Anticommuting sets for a compass model in a field on an infinite decorated chain of three sites per cell

Each site has a spin ½ with Pauli matrices X, Y, Z, and a string is a product of these. H is the sum of h over all shifts of the site numbers by multiples of 3. Enclose the ground-state energy per cell, e₀, for
  (a) h = −2Y₁Y₂ − 3X₁X₄ − 2Z₂Z₃ + 3Z₂Z₄ − 2X₂X₅ − 2X₂X₆ − 2Y₁ − 2Y₂ − Y₃
  (b) h = −2Z₁Z₂ − 2X₁X₄ − 3Z₂Z₃ − 3Y₂Y₄ − 2X₂X₅ − 2X₂X₆ − 2X₁ − X₂ − X₃

Bounds are rounded outwards (lower ones down, upper ones up). Percentages come from the rounded numbers as printed.

(a) Giving each term its own lowest eigenvalue, e₀ ≥ −19. After averaging the state over shifts, a string and its shifts have the same mean. These terms anticommute:
  Y₁Y₂ with X₁X₄, Z₂Z₃, Z₂Z₄, X₂X₅, X₂X₆
  X₁X₄ with Z₂Z₄, Y₁, Y₄Y₅, Y₄
  Z₂Z₃ with X₂X₅, X₂X₆, Y₂, Y₃
  Z₂Z₄ with X₂X₅, X₂X₆, Y₂, Y₄Y₅, X₄X₇, Y₄
  X₂X₅ with Y₂, Y₄Y₅, Z₅Z₆, Z₅Z₇, Y₅
  X₂X₆ with Y₂, Z₅Z₆, Y₆
A sum Σ aP of mutually anticommuting strings squares to Σ a², so it is at least −√(Σ a²). Splitting the terms into such groups,
  −2Y₂ − 2Z₂Z₃ − 2X₂X₅ ≥ −√(4 + 4 + 4) = −2√3
  −2Y₁Y₂ − 2X₂X₆ ≥ −√(4 + 4) = −2√2
  −3X₁X₄ + 3Z₂Z₄ − 2Y₄ ≥ −√(9 + 9 + 4) = −√22
  −Y₃ ≥ −1
and e₀ ≥ −1 − 2√2 − 2√3 − √22 ≥ −11.9830.

Putting a = ⟨P⟩ gives Σ⟨P⟩² ≤ 1 on any such set. These inequalities can be added with weights, even where the sets overlap. The weighted sets
  1 × {Y₁Y₂, X₁X₄, Z₂Z₄}
  2 × {X₁X₄, Z₂Z₄, Y₄}
  2 × {Z₂Z₃, X₂X₅, Y₂}
  1 × {Y₁Y₂, Z₂Z₄, X₂X₆}
  1 × {X₂X₆, Z₅Z₆, Y₆}
add up to 2⟨Y₁Y₂⟩² + 3⟨X₁X₄⟩² + 3⟨Z₂Z₃⟩² + 4⟨Z₂Z₄⟩² + 2⟨X₂X₅⟩² + 2⟨X₂X₆⟩² + 2⟨Y₁⟩² + 2⟨Y₂⟩² + ⟨Y₃⟩² ≤ 7. By Cauchy–Schwarz, with each squared coupling divided by its coefficient in that sum,
  ⟨h⟩² ≤ 7·(4/2 + 9/3 + 4/3 + 9/4 + 4/2 + 4/2 + 4/2 + 4/2 + 1) = 1477/12,
so e₀ ≥ −11.0943.

For an upper bound, take the state (unnormalized, with Z = 1 on ↑), repeated every three sites:
  (2 − 4i)|↑↑↑⟩ + (5 − 3i)|↑↑↓⟩ + (3 − 2i)|↑↓↑⟩ + 4|↑↓↓⟩ + (4 − 2i)|↓↑↑⟩ + 3|↓↑↓⟩ + 6|↓↓↑⟩ + (4 + 2i)|↓↓↓⟩ on sites 2, 3 and 4, with ⟨X₂⟩ = 65/84, ⟨Y₂⟩ = 41/84, ⟨X₃⟩ = ⟨X₄⟩ = 5/6, ⟨Y₃⟩ = 19/42, ⟨Y₄⟩ = 10/21, ⟨Z₂Z₃⟩ = 13/42, ⟨Z₂Z₄⟩ = −11/42
A term's mean is the product of its parts' means in the blocks. This gives ⟨h⟩ = −2·(10/21)·(41/84) − 3·(5/6)·(5/6) − 2·(13/42) + 3·(−11/42) − 2·(65/84)·(65/84) − 2·(65/84)·(5/6) − 2·(10/21) − 2·(41/84) − 19/42 ≤ −8.8211.

Hence −11.0943 ≤ e₀ ≤ −8.8211, a gap of 26% of the trial energy's depth below the spectrum's mean (at 0). A ring of 12 sites gives −9.285 (uncertified).

(b) Term by term, e₀ ≥ −18. These terms anticommute:
  Z₁Z₂ with X₁X₄, Y₂Y₄, X₂X₅, X₂X₆, X₁, X₂
  X₁X₄ with Y₂Y₄, Z₄Z₅
  Z₂Z₃ with Y₂Y₄, X₂X₅, X₂X₆, X₂, X₃
  Y₂Y₄ with X₂X₅, X₂X₆, X₂, Z₄Z₅, X₄X₇, X₄
  X₂X₅ with Z₄Z₅, Z₅Z₆, Y₅Y₇
  X₂X₆ with Z₅Z₆
Grouping the terms,
  −2Z₁Z₂ − 2X₁X₄ ≥ −√(4 + 4) = −2√2
  −3Z₂Z₃ − 3Y₂Y₄ − 2X₂X₅ ≥ −√(9 + 9 + 4) = −√22
  −2X₁ − X₂ − X₃ − 2X₂X₆ ≥ −6 (term by term)
and e₀ ≥ −6 − 2√2 − √22 ≥ −13.5189.

The weighted sets
  1 × {Z₂Z₃, X₃}
  2 × {Z₁Z₂, X₁X₄, Y₂Y₄}
  1 × {Z₂Z₃, Y₂Y₄, X₂}
  2 × {Z₂Z₃, Y₂Y₄, X₂X₅}
  2 × {Y₂Y₄, Z₄Z₅, X₄}
  2 × {Z₂Z₃, Y₂Y₄, X₂X₆}
add up to 4⟨Z₁Z₂⟩² + 2⟨X₁X₄⟩² + 6⟨Z₂Z₃⟩² + 9⟨Y₂Y₄⟩² + 2⟨X₂X₅⟩² + 2⟨X₂X₆⟩² + 2⟨X₁⟩² + ⟨X₂⟩² + ⟨X₃⟩² ≤ 10. By Cauchy–Schwarz,
  ⟨h⟩² ≤ 10·(4/4 + 4/2 + 9/6 + 9/9 + 4/2 + 4/2 + 4/2 + 1 + 1) = 135,
so e₀ ≥ −3√15 ≥ −11.6190.

For an upper bound, start from the state with X₁ = X₂ = X₃ = 1, repeated every three sites. With c = cos θ and s = sin θ, U = exp(iθG/2) has U†PU = cP + i·sPG if P anticommutes with G. Apply U, with all its repeats, in turn for
  G = Z₂Y₃, c₁ = 24/25, s₁ = 7/25
  G = Y₂Z₄, c₂ = 40/41, s₂ = −9/41
  G = Y₁Z₂, c₃ = 40/41, s₃ = 9/41
Only products of the fixed strings have nonzero means in the starting state, so ⟨Z₁Z₂⟩ = c₂s₃ = 360/1681, ⟨X₁X₄⟩ = c₂²c₃² = 2560000/2825761, ⟨Z₂Z₃⟩ = s₁c₂ = 56/205, ⟨Y₂Y₄⟩ = −s₂c₃ = 360/1681, ⟨X₂X₅⟩ = c₁²c₂²c₃² = 2359296/2825761, ⟨X₂X₆⟩ = c₁²c₂c₃ = 36864/42025, ⟨X₁⟩ = c₂c₃ = 1600/1681, ⟨X₂⟩ = c₁c₂c₃ = 1536/1681, ⟨X₃⟩ = c₁ = 24/25. This gives ⟨h⟩ = −2·(360/1681) − 2·(2560000/2825761) − 3·(56/205) − 3·(360/1681) − 2·(2359296/2825761) − 2·(36864/42025) − 2·(1600/1681) − 1536/1681 − 24/25 ≤ −10.9038.

Hence −11.6190 ≤ e₀ ≤ −10.9038, a gap of 6.6% of the trial energy's depth below the spectrum's mean (at 0). A ring of 12 sites gives −10.956.